An organic radical with 8 nuclei, in a field

An electron spin 1/2 has H = 20 Sᶻ + Σ A S·I (model values, MHz) with 2 × ²H (I = 1, A = 4), 2 × ¹H (I = 1/2, A = 2), 3 × ¹H (I = 1/2, A = −5) and 1 × ³¹P (I = 1/2, A = −12). Bound the lowest energy E at M = Sᶻ + Σ Iᶻ = −7/2, 1/2 and 5/2.

Bounds are rounded outwards (lower ones down, upper ones up), and the pieces' minima and the coefficients in Hψ/ψ are rounded down. Gains and percentages come from the printed bounds.

A star of bonds has no sign problem, so by Perron–Frobenius each group's total spin K is maximal in the lowest state, K = (2, 1, 3/2, 1/2). Give each a piece A S·K + βSᶻ − μm, with m = Sᶻ + Kᶻ. These sum to H − μM if Σβ = 20 + 3μ, and then E ≥ μM + the sum of their minima. Their lower Breit–Rabi levels are −A/4 − μm − ½√(A²(K+½)² + 2Aβm + β²), or AK/2 ± β/2 − μm in the stretched states m = ±(K+½). With μ = 0, β = (14, 6, 0, 0) gives E ≥ −11.771 − 4.275 − 3.750 − 3.000 = −22.796 at every M.

Barta's bound is E ≥ min Hψ/ψ for any ψ > 0, with the off-diagonal elements made negative. View a group as 2K qubits with n up, and take ψ = Π zⁿ. To the diagonal energy, flip-flops add −Σ|A|z(2K − n)/2 with the electron up, and −Σ|A|n/(2z) with it down.

M = −7/2. The basis state Sᶻ = −1/2, Kᶻ = (0, −1, −3/2, −1/2) gives E ≤ −(20 − 2×1 + 5×3/2 + 12×1/2)/2 = −15.75. With μ = −2.19 the minima are:
  A = 4, β = 21.4, at m = −3/2: −1 − 3.285 − ½√(10² − 256.8 + 21.4²) ≥ −12.962
  A = 2, β = 1.5, at m = −3/2 (stretched): 1 − 0.75 − 3.285 ≥ −3.035
  A = −5, β = −5.67, at m = −2 (stretched): −3.75 + 2.835 − 4.38 ≥ −5.295
  A = −12, β = −3.8, at m = 0: 3 − ½√(12² + 3.8²) ≥ −3.294
So E ≥ −12.962 − 3.035 − 5.295 − 3.294 + 7.665 = −16.921. With z = (2.3, 0.54, 0.47, 0.78), Hψ/ψ is at least:
  electron up, Σn = 1: −15.935 + 6.6n₁ + 1.54n₂ − 1.325n₃ − 1.32n₄, least at (0, 0, 1, 0): −17.26
  electron down, Σn = 2: −11.75 − 2.87n₁ − 2.852n₂ − 2.82n₃ − 1.693n₄, least at (2, 0, 0, 0): −17.49
So E ≥ −17.49 by Barta. Diagonalizing 13 states certifies [−16.89775, −16.89774], with ⟨Kᶻ⟩ ≈ (−0.17, −0.95, −1.46, −0.47).

M = 1/2. The basis state Sᶻ = −1/2, Kᶻ = (2, 1, −3/2, −1/2) gives E ≤ −(20 + 4×2 + 2×1 + 5×3/2 + 12×1/2)/2 = −21.75. With μ = −0.92 the minima are:
  A = 4, β = 15.14, at m = 3/2: −1 + 1.38 − ½√(10² + 181.68 + 15.14²) ≥ −10.922
  A = 2, β = 6.7, at m = −1/2: −0.5 − 0.46 − ½√(3² − 13.4 + 6.7²) ≥ −4.142
  A = −5, β = −2.9, at m = −2 (stretched): −3.75 + 1.45 − 1.84 ≥ −4.140
  A = −12, β = −1.7, at m = −1 (stretched): −3 + 0.85 − 0.92 ≥ −3.070
So E ≥ −10.922 − 4.142 − 4.140 − 3.070 − 0.46 = −22.734. With z = (2.6, 3.7, 1, 1), Hψ/ψ is at least:
  electron up, Σn = 5: −29.95 + 7.2n₁ + 4.7n₂, least at (0, 1, 3, 1): −25.25
  electron down, Σn = 6: −11.75 − 2.77n₁ − 1.271n₂, least at (4, 2, 0, 0): −25.372
So E ≥ −25.372 by Barta. Diagonalizing 42 states certifies [−22.30255, −22.30254], with ⟨Kᶻ⟩ ≈ (1.96, 0.99, −1.48, −0.49).

M = 5/2. The basis state Sᶻ = −1/2, Kᶻ = (2, 1, 1/2, −1/2) gives E ≤ −(20 + 4×2 + 2×1 − 5×1/2 + 12×1/2)/2 = −16.75. With μ = 2 the minima are:
  A = 4, β = 5, at m = 3/2: −1 − 3 − ½√(10² + 60 + 5²) ≥ −10.801
  A = 2, β = 3, at m = 1/2: −0.5 − 1 − ½√(3² + 6 + 3²) ≥ −3.950
  A = −5, β = 13, at m = 0: 1.25 − ½√(10² + 13²) ≥ −6.951
  A = −12, β = 5, at m = −1 (stretched): −3 − 2.5 + 2 ≥ −3.500
So E ≥ −10.801 − 3.950 − 6.951 − 3.500 + 5 = −20.202. With z = (3.7, 8.5, 4.8, 1.5), Hψ/ψ is at least:
  electron up, Σn = 7: −79.85 + 9.4n₁ + 9.5n₂ + 9.5n₃ + 3n₄, least at (4, 2, 0, 1): −20.25
  electron down, Σn = 8: −11.75 − 2.541n₁ − 1.118n₂ + 1.979n₃ + 2n₄, least at (4, 2, 2, 0): −20.192
So E ≥ −20.25 by Barta. Diagonalizing 24 states certifies [−18.418, −18.417], with ⟨Kᶻ⟩ ≈ (1.93, 0.99, 0.42, −0.39).

Each bound's distance from the upper end of E's enclosure, relative to that end's gain below the basis state. The last two bounds optimize a log ψ that is quadratic in the n's:
M | gain | pieces | Barta | quadratic, lower | quadratic, upper
−7/2 | 1.14774 | 2.0% | 52% | −16.89775 (<0.01%) | −16.89774 (<0.01%)
1/2 | 0.55254 | 78% | 556% | −22.3037 (0.21%) | −22.30244 (0.018%)
5/2 | 1.667 | 107% | 110% | −18.64 (13%) | −18.407 (0.60%)